Band minimum with Rashba spin–orbit coupling and a Zeeman term, in a hexagonal lattice with plane group p31m

A spin-½ particle in the infinite plane has H = p² + 1.5 p₁σy − 1.5 p₂σx + 0.8 σz + V, where p₁ and p₂ are the components of −i∇ along ∇x and across it (on the side of ∇y), and

V = −0.2 C₁ + 0.1 C₂ − 0.2 C₃ − 0.1 C₄
C₁ = cos x + cos y + cos(x − y)
C₂ = cos(2x − y) + cos(x − 2y) + cos(x + y)
C₃ = sin(2x − y) − sin(x − 2y) − sin(x + y)
C₄ = sin(3x − 2y) + sin(3x − y) − sin(2x − 3y) − sin(2x + y) − sin(x − 3y) − sin(x + 2y)

The coordinates are the phases bᵢ·r of the cell's reciprocal basis, so ∇² = ∂x² + ∂x∂y + ∂y², with energies in units of ħ²b₁²/2m. Reciprocal vectors G = (h, j) have integer entries, and |G|² = h² + hj + j². Bound its least energy E₁ over all Bloch vectors.

Bounds are rounded outwards (lower ones down, upper ones up), and squared distances are rounded up. Percentages come from the printed numbers.

Term by term V ≥ −(0.2×3 + 0.1×3 + 0.2×3 + 0.1×6) = −2.1, and subdividing the cell proves V ≥ v = −1.11. First bound E₀, the least energy of p² + V, whose eigenfunction is positive and so fully symmetric.

function | t = p² | mean square
f₁ = 1 | 0 | 1
f₂ = cos x + cos y + cos(x − y) | 1 | 3/2
f₃ = cos(2x − y) + cos(x − 2y) + cos(x + y) | 3 | 3/2
f₄ = sin(2x − y) − sin(x − 2y) − sin(x + y) | 3 | 3/2
f₅ = cos 2x + cos 2y + cos(2x − 2y) | 4 | 3/2
f₆ = cos(3x − 2y) + cos(3x − y) + cos(2x − 3y) + cos(2x + y) + cos(x − 3y) + cos(x + 2y) | 7 | 3
f₇ = sin(3x − 2y) + sin(3x − y) − sin(2x − 3y) − sin(2x + y) − sin(x − 3y) − sin(x + 2y) | 7 | 3
f₈ = sin(4x − 2y) − sin(2x − 4y) − sin(2x + 2y) | 12 | 3/2
f₉ = sin(4x − 3y) + sin(4x − y) − sin(3x − 4y) − sin(3x + y) − sin(x − 4y) − sin(x + 3y) | 13 | 3

C₁f₁ = f₂
C₂f₁ = f₃
C₃f₁ = f₄
C₄f₁ = f₇
Vf₁ = −0.2 f₂ + 0.1 f₃ − 0.2 f₄ − 0.1 f₇
C₁f₂ = (3/2) f₁ + f₂ + f₃ + (1/2) f₅
C₂f₂ = f₂ + f₅ + (1/2) f₆
C₃f₂ = (1/2) f₇
C₄f₂ = f₄ + (1/2) f₇ + f₈ + (1/2) f₉
Vf₂ = −0.3 f₁ − 0.1 f₂ − 0.2 f₃ − 0.1 f₄ + 0.05 f₆ − 0.15 f₇ − 0.1 f₈ − 0.05 f₉

Orthogonal to f₁ and f₂, p² + V ≥ t + v ≥ 3 − 1.11 = 1.89. So E = −0.108 is a lower bound if the Schur complement of p² + V − E on f₁ and f₂ is nonnegative. Each other function lowers that by at most the product of its couplings over t + v − E, which leaves [[a, b], [b, c]], with
a = 0.108 − 0.075/1.998 − 0.03/5.998 ≥ 0.0654
c = 1.512 − 0.075/1.998 − 0.075/5.998 − 0.015/10.998 − 0.0075/11.998 ≥ 1.4599
|b| = |−0.3 − 0.045/5.998| ≤ 0.3076
As a > 0 and ac ≥ b², E₀ ≥ −0.108. From above, f₁ + u f₂ has energy (−0.6 u + 1.35 u²)/(1 + 1.5 u²), and u = 0.21 gives E₀ ≤ −0.062. More functions give −0.097 ≤ E₀ ≤ −0.096.

Without V the least energy is min [p² − √(2.25 p² + 0.64)] = −3049/3600, so E₁ ≥ −1.96. Multiplying the minimizing spinor plane wave by that eigenfunction gives E₁ ≤ E₀ − 3049/3600 ≤ −0.94. Completing squares, H = (p₁ + 0.75σy)² + (p₂ − 0.75σx)² − 1.125 + 0.8σz + V. A gauge field, even a matrix one, can't bring the kinetic energy below that of the spinor's modulus, so this diamagnetic inequality gives E₁ ≥ E₀ − 1.125 − 0.8 ≥ −2.03. Or give a share s of p² to the spin terms and the rest to V, and add the two parts' least energies. These rows include the best of s = 0.1, 0.2, …, 0.9:

s | spin part ≥ | lattice part ≥ | E₁ ≥
0.5 | −1.27 | −0.19 | −1.46
0.7 | −1.01 | −0.28 | −1.29
0.9 | −0.89 | −0.52 | −1.41

V's symmetries, with the spin turned to match and time reversed for each reflection, leave 1/6 of the zone, a quadrilateral with corners Γ = (0, 0), M = (1/2, 0), M′ = (0, 1/2) and K = (1/3, 1/3). Keep 146 spinor waves, and use H ≥ p² − 1.5 |p| − 1.91 on the rest, with |p| ≥ |G| − max |k|, in a Schur complement at energy 0.4, to get a lower matrix. Cut the domain into cells, and let μ be the lower matrix's least eigenvalue at k, which is at most the lowest band there. For any point c, μ − |k − c|² is concave in k, so its least value at the corners bounds the whole cell. With rounded entries, eight triangles give E₁ ≥ −1.14:

corners | μ there | c | squared distance to c | least difference
Γ, (0, 1/4), (1/6, 1/6) | −1.08, −1.10, −1.10 | (0.08, 0.12) | 0.04, 0.02, 0.02 | −1.12
Γ, (1/4, 0), (1/6, 1/6) | −1.08, −1.10, −1.10 | (0.12, 0.08) | 0.04, 0.02, 0.02 | −1.12
(0, 1/4), M′, (1/6, 1/6) | −1.10, −1.11, −1.10 | (0.07, 0.35) | 0.03, 0.02, 0.03 | −1.13
(1/12, 1/3), M′, K | −1.11, −1.11, −1.12 | (0.19, 0.41) | 0.03, 0.03, 0.02 | −1.14
(1/6, 1/6), (1/12, 1/3), K | −1.10, −1.11, −1.12 | (0.25, 0.29) | 0.04, 0.03, 0.02 | −1.14
(1/6, 1/6), (1/3, 1/12), K | −1.10, −1.11, −1.12 | (0.29, 0.25) | 0.04, 0.03, 0.02 | −1.14
(1/4, 0), M, (1/6, 1/6) | −1.10, −1.11, −1.10 | (0.35, 0.07) | 0.03, 0.02, 0.03 | −1.13
(1/3, 1/12), M, K | −1.11, −1.11, −1.12 | (0.41, 0.19) | 0.03, 0.03, 0.02 | −1.14

Ritz's value at K gives E₁ ≤ −1.110300. The slack is the distance to the best upper bound, as a share of E₀ − E₁ ≈ 1.01. Now bisect the worst cell repeatedly, each half keeping its parent's bound if that is better. Here the corner values and distances aren't rounded.

method | E₁ ≥ | slack | time
diamagnetic | −2.03 | 91% | –
sharing, s = 0.7 | −1.29 | 18% | –
two triangles | −1.176 | 6.5% | 44 ms
eight triangles | −1.130 | 2.0% | 0.2 s
30 triangles | −1.1125 | 0.22% | 0.8 s
120 triangles | −1.110345 | 0.0045% | 3.9 s

So −1.110345 ≤ E₁ ≤ −1.110300. At Γ the band is at least −1.072, so the minimum isn't there. The spin terms gain between 1.19 and 1.20 times what they do without V. At other couplings:

spin–orbit terms times | E₀ − E₁ | without V | a near-best k
0.5 | [0.82, 0.83] | 0.80 | (0, 0)
1 | [1.01, 1.02] | 0.85 | (0.33, 0.33)
1.5 | [1.60, 1.61] | 1.39 | (0, 0)